Stability against breakup of charges (+4, −1, −1, −1) of masses (10, 3, 1, 1)

Four point charges move in continuous three-dimensional space, with H = Σ pᵢ²/2mᵢ + Σᵢ<ⱼ qᵢqⱼ/rᵢⱼ and ħ = 1. Particles 1 to 4 have charges +4, −1, −1, −1 and masses 10, 3, 1, 1. E is the bottom of the spectrum, at zero total momentum, with identical particles symmetric in space. Labels such as 12 name groups of particles. Is there a bound state, and by how much?

All bounds are rounded outwards (lower ones down, upper ones up). Percentages come from the printed numbers and, except the first trial function's, are rounded down.

By the HVZ theorem the continuum starts at the lowest breakup into two fragments. A trial energy proves binding only against lower bounds on those. A fragment with no attraction counts as 0, and a pair with attraction −g/r and ν = 1/mᵢ + 1/mⱼ has −g²/(2ν). Triples are bounded below by a verified local energy (Barta) or by their pairs. Upper bounds come from Gaussians or from their own breakups. Rounded outwards:
12: g = 4, ν = 13/30, energy [−18.4616, −18.4615]
13, 14: g = 4, ν = 1.1, energy [−7.2728, −7.2727]
123, 124: [−22.9213, −22.8807], at least 23% below its pair 12
134: [−12.4212, −12.3979], at least 70% below its pair 13

The breakups, up to symmetry, are:
fragments | their charges | energy
123 + 4 | +2, −1 | [−22.9213, −22.8807]
12 + 34 | +3, −2 | [−18.4616, −18.4615]
134 + 2 | +2, −1 | [−12.4212, −12.3979]
13 + 24 | +3, −2 | [−7.2728, −7.2727]
234 + 1 | −3, +4 | 0
The lowest is 123 + 4. If the lowest breakup has oppositely charged fragments, their 1/r tail binds them. Here every breakup is of that type. So the system is bound whatever a trial function gives.

A first trial function is exp(−Σ aᵢⱼrᵢⱼ²), with a₁₂ = 24, a₁₃ = a₁₄ = 1.8 and the rest zero. Its kinetic energy is (3/2)Σaν ≈ (3/2)(24 × 13/30 + 2 × 1.8 × 1.1) ≈ 21.54. Each ⟨1/r⟩ is √(8/(πΩ)), where Ω is the pair's resistance in a network of conductances aᵢⱼ: Ω₁₂ = 0.04167, Ω₁₃ = Ω₁₄ = 0.5556, Ω₂₃ = Ω₂₄ = 0.5972, Ω₃₄ = 1.111. The potential energy is −4 × 7.817 − 8 × 2.141 + 2 × 2.065 + 1.514 ≈ −42.75. The total, about −21.21, is 7.5% short of −22.9213.

Sums of such Gaussians, symmetrized and with every aᵢⱼ locally optimized as a random search adds terms, under a growing cap on their widths, give in ball arithmetic the upper bounds U. Margins are relative, and rounded down.
Gaussians | U | margin below −22.9213 | below −22.8807 (no proof) | seconds
1 | −21.83 | −4.77% | −4.60% | 0.02
3 | −24.74 | 7.93% | 8.12% | 0.08
8 | −25.45 | 11.0% | 11.2% | 0.3
20 | −25.5824 | 11.6% | 11.8% | 1.2
60 | −25.6003 | 11.6% | 11.8% | 3.0
200 | −25.6012 | 11.6% | 11.8% | 12

U first passes −22.9213 with three Gaussians. The system is bound, by at least 2.67. A separate splitting of H into triples gives E ≥ −25.725, so the binding energy is at most 2.85.

In the last trial state (⟨1/r⟩ is rounded so as to raise the energy, and ⟨r⟩ is uncertified):
pairs | qᵢqⱼ | ⟨1/r⟩ | ⟨r⟩ | ⟨r⟩ of the pair alone
12 | −4 | 9.0494 | 0.167 | 0.163
13, 14 | −4 | 2.6681 | 0.587 | 0.413
23, 24 | +1 | 2.3904 | 0.612 | –
34 | +1 | 1.5601 | 0.871 | –